A strict-correlation bound on the ground state of four electrons hopping on 8 sites of a triangular lattice

A finite lattice model has four spin-½ electrons, at most two per site. Along two unit vectors at 60°, the sites are A (2,0), B (2,1), C (1,2), D (2,2), E (0,3), F (1,3), G (2,3), H (0,4):

   A
    B
   C D
  E F G
   H

The softened Coulomb pair energy 240/(r + 2) is rounded to w = 80, 64, 60, 52, 48, 44 at squared distances r² = 1, 3, 4, 7, 9, 12. A pair on one site has w = 120. A trap 8r² around C gives the rounded site energies v = A 24, B 8, C 0, D 8, E 8, F 8, G 24, H 24. With n_i counting the particles on site i, the Hamiltonian is Ĥ = T + Σ v_i n_i + W, where W is the total repulsion and T hops with amplitude −t = −8 along the bonds AB, BC, BD, CD, CE, CF, DF, DG, EF, EH, FG, FH. E₀ is its lowest eigenvalue.

Bounds are rounded outwards (lower ones down, upper ones up). Gaps come from the printed numbers.

The pair energies are
    A   B   C   D   E   F   G   H
A 120  80  64  60  52  52  48  44
B     120  80  80  60  64  60  52
C         120  80  80  80  64  64
D             120  64  80  80  60
E                 120  80  60  80
F                     120  80  80
G                         120  64
H                             120

Upper bounds. Without hopping, the best configuration (list of occupied sites) is ACGH, with repulsion 64 + 48 + 44 + 64 + 64 + 64 = 348 and site energy 72, so E₀ ≤ 420. A trial vector from diagonalizing 784 states of least |S_z| gives E₀ ≤ 375.96, with ⟨n⟩ = A 0.92, B 0.32, C 0.40, D 0.49, E 0.54, F 0.39, G 0.36, H 0.59 (rounding makes them total 4.01). Gaps are relative to the 44.04 that hopping gains.

Lower bounds. For any potential u, Ĥ = (T + Σ (v_i + u_i) n_i) + (W − Σ u_i n_i). The first part describes free fermions, and is at least the sum of its lowest filled levels, which are rounded down here. The second is classical, and is at least its minimum over the 266 configurations.
1. Take u = 0. The filled levels sum to −2·20.58 − 2·0.44 = −42.04. The classical minimum is 348, at ABGH (tied with ACGH and AEGH). So E₀ ≥ 305.96 (gap 159%).
2. Take u = −v, which leaves bare hopping. The filled levels sum to −2·27.73 − 2·11.75 = −78.96. The classical minimum is 348 + 72 = 420, at ACGH. So E₀ ≥ 341.04 (gap 79%).
3. Take the mean field of the trial occupations, Σ_{j≠i} w_ij ⟨n_j⟩ + 60⟨n_i⟩, rounded and shifted: u = (0, 47, 56, 45, 36, 55, 24, 18). The filled levels sum to 2·21.35 + 2·25.57 = 93.84. The classical minimum is 384 − 145 = 239, at BCGH. So E₀ ≥ 332.84 (gap 98%).
4. Maximize over u, which is Kohn–Sham theory with the strictly correlated functional, and round: u = (0, 29, 34, 29, 22, 33, 5, 5). The filled levels sum to 2·7.09 + 2·19.09 = 52.36. The classical minimum is 388 − 84 = 304, at ABEF (tied with ABEG, ACDH, ACGH, ADEF and ADEH). So E₀ ≥ 356.36 (gap 45%).

Before u is rounded, mixtures of the free ground states and of the classical minima share one density, A 1.00, B 0.51, C 0.42, D 0.38, E 0.58, F 0.43, G 0.19, H 0.49 (uncertified). The determinant of the filled levels is itself a trial state, with energy at most 396.8. The gap of 19.60 has two sources: the trial vector lies 8.26 above step 4's sum of levels and 11.34 above its classical minimum. Eight of the vector's likeliest configurations are
configuration | repulsion W | Σu | W − Σu above its minimum | probability
ACDH | 64 + 60 + 44 + 80 + 64 + 60 = 372 | 68 | 0 | 0.070
ACGH | 64 + 48 + 44 + 64 + 64 + 64 = 348 | 44 | 0 | 0.065
ADEH | 60 + 52 + 44 + 64 + 60 + 80 = 360 | 56 | 0 | 0.058
ADEF | 60 + 52 + 52 + 64 + 80 + 80 = 388 | 84 | 0 | 0.053
ADFH | 60 + 52 + 44 + 80 + 60 + 80 = 376 | 67 | 5 | 0.051
ACEG | 64 + 52 + 48 + 80 + 64 + 60 = 368 | 61 | 3 | 0.047
ACFH | 64 + 52 + 44 + 80 + 64 + 80 = 384 | 72 | 8 | 0.036
ADEG | 60 + 52 + 48 + 64 + 80 + 60 = 364 | 56 | 4 | 0.035

Changing the hopping, with u optimized anew and each gap relative to that hopping's gain:
t | E₀ ≥, with u = 0 | E₀ ≥, best u | E₀ ≤ | gap
2 | 355.9 | 408.77 | 416.01 | 181%
5 | 332.8 | 383.60 | 398.76 | 71%
8 | 305.9 | 356.36 | 375.96 | 45%
15 | 239.7 | 291.30 | 315.69 | 23%
50 | −102.8 | −48.13 | −18.25 | 6.8%
200 | −1582.0 | −1526.69 | −1493.72 | 1.7%